Quantum bond vibrations in a C₂₂H₁₄²⁻ skeleton with three five-membered rings and two six-membered rings

In a Su–Schrieffer–Heeger model without Coulomb terms, 24 π electrons in all, each of spin ½, move on 22 carbon atoms, bonded along 1–2–3–4–5–6–7–8–9–10–11–4, 1–22–21–3, 5–20–19–18–7, 6–10, 8–12–13–14–15–16–17–12. The one-electron matrix h has −t on each of the 26 bonds, and each t is the coordinate of its own untruncated oscillator, with the potential (t − 1)²/κ and the quantum ω. In units of an unstrained bond's hopping, κ = 0.8 and ω = 0.2. Enclose the ground energy E, counted from the free oscillators' zero-point energy.

Bounds are rounded outwards (lower ones down, upper ones up), and both terms of a bond's energy are rounded so as to lower it. The tables' gaps come from the printed numbers.

At t = 1, det(x + h) = (x − 1)(x + 1)(x² + x − 1)(x¹⁸ − x¹⁷ − 23x¹⁶ + 22x¹⁵ + 217x¹⁴ − 201x¹³ − 1085x¹² + 986x¹¹ + 3098x¹⁰ − 2804x⁹ − 5060x⁸ + 4658x⁷ + 4440x⁶ − 4322x⁵ − 1728x⁴ + 1980x³ + 96x² − 320x + 48). The occupied Hückel levels are −2.592, −2.222, −2.037, −1.652, −1.626, −1.150, −1.000, −0.865, −0.810, −0.618, −0.495, −0.199, which before rounding give −30.534. A Lewis structure that doubles 1–2, 3–4, 5–6, 7–18, 8–9, 10–11, 12–17, 13–14, 15–16, 19–20, at t = 1.8, gives E ≤ −10·2.8 = −28.

At any geometry the electrons' energy is at least −tr|X| + 2μ, with X = h − μ, and tr|X| ≤ tr(A + XA⁻¹X)/2 for every matrix A > 0. That is quadratic in the t's, so H lies above a set of softened harmonic oscillators. For μ = 0 and a diagonal A, each atom adds −A/2. A bond gains −ct², with c the mean of 1/A on its two atoms, and its ground energy is −c/(1 − κc) + (ω/2)(√(1 − κc) − 1).
A = 2.4, as in McClelland's bound, gives E ≥ −22·1.2 − 26(0.625 + 0.0184) = −43.1284. Better, take A = 2.2 on the 14 atoms with two bonds and 2.6 on the eight atoms with three bonds:
nine bonds of type 2–2: c = 5/11, 1 − κc = 7/11, energy −0.7143 − 0.0203
ten bonds of type 2–3: c = 60/143, 1 − κc = 95/143, energy −0.6316 − 0.0185
seven bonds of type 3–3: c = 5/13, 1 − κc = 9/13, energy −0.5556 − 0.0168
So E ≥ −(14·2.2 + 8·2.6)/2 − 9·0.7346 − 10·0.6501 − 7·0.5724 = −42.9192.

From above, relaxing the bonds to t = 1 + κp, with p the bond order, moves the levels to −3.71, −3.24, −3.06, −2.46, −2.43, −1.66, −1.54, −1.28, −1.15, −0.95, −0.81, −0.36, at an elastic cost of 7.396. From the unrounded levels, that determinant gives E ≤ −37.902, and mixing in states with one phonon and one electron–hole pair gives E ≤ −38.071 (30 ms). The unrounded levels' HOMO–LUMO gap goes from 0.778 to 1.316. The tables give upper minus lower bound relative to the upper bound's gain over Hückel, here 7.537. The choice A = |X|, with μ at the Fermi level, makes the inequality exact at one geometry. At the relaxed one its diagonal is 2.02, 1.97, 2.27, 2.22, 2.27, 2.23, 2.27, 2.22, 1.90, 2.27, 1.89, 2.30, 1.99, 2.05, 2.02, 2.05, 1.99, 1.96, 2.04, 1.96, 1.97, 2.02. The first two rows are worked above, and each later bound is a separate certificate with a full matrix A.
A | E ≥ | gap
a number | −43.1284 | 67%
by number of bonds | −42.9192 | 64%
|X| with every t ≈ 1.47 | −38.872 | 11%
|X| at the relaxed geometry | −38.651 | 7.7%
optimized (40 ms) | −38.629 | 7.4%

At the relaxed geometry the comparison potential touches the true one and is convex, so for classical nuclei that geometry is the global minimum (to 10⁻⁶ in energy). The optimized A leaves frequencies of 0.60 to 0.83 times ω. Against the determinant it loses 0.727, 2.6% of that in the potential's minimum and 97.4% in zero-point energy, while the phonon admixture gains 0.169. Uncertified:
bonds | Hückel p | relaxed t | mean t in the lower bound
1–2, 21–22 | 0.65 | 1.53 | 1.52
1–22 | 0.64 | 1.51 | 1.50
2–3, 3–21 | 0.60 | 1.49 | 1.47
3–4 | 0.38 | 1.26 | 1.27
4–5 | 0.46 | 1.35 | 1.35
4–11 | 0.70 | 1.60 | 1.56
5–6, 6–7 | 0.50 | 1.40 | 1.40
5–20 | 0.62 | 1.51 | 1.49
6–10 | 0.53 | 1.43 | 1.41
7–8 | 0.47 | 1.36 | 1.36
7–18 | 0.62 | 1.50 | 1.48
8–9 | 0.67 | 1.57 | 1.54
8–12 | 0.40 | 1.28 | 1.29
9–10 | 0.55 | 1.43 | 1.42
10–11 | 0.51 | 1.39 | 1.40
12–13, 12–17 | 0.61 | 1.50 | 1.48
13–14, 16–17 | 0.68 | 1.54 | 1.54
14–15, 15–16, 19–20 | 0.66 | 1.53 | 1.52
18–19 | 0.67 | 1.53 | 1.53

one change | range of relaxed t | E ≥, relaxed A | E ≥, optimized A | E ≤ | gap
ω = 0.03 | as above | −38.015 | −38.015 | −37.930 | 1.1%
ω = 0.3 | as above | −39.025 | −38.979 | −38.144 | 11%
ω = 0.5 | as above | −39.773 | −39.656 | −38.273 | 18%
ω = 1 | as above | −41.642 | −41.254 | −38.530 | 34%
κ = 0.1 | 1.04 to 1.07 | −31.569 | −31.568 | −31.482 | 9.1%
κ = 0.2 | 1.07 to 1.14 | −32.596 | −32.593 | −32.427 | 8.8%
κ = 0.3 | 1.11 to 1.22 | −33.617 | −33.611 | −33.370 | 8.5%
κ = 1.2 | 1.36 to 1.92 | −42.629 | −42.590 | −41.823 | 6.8%
κ = 1.5 | 1.43 to 2.17 | −45.603 | −45.545 | −44.637 | 6.4%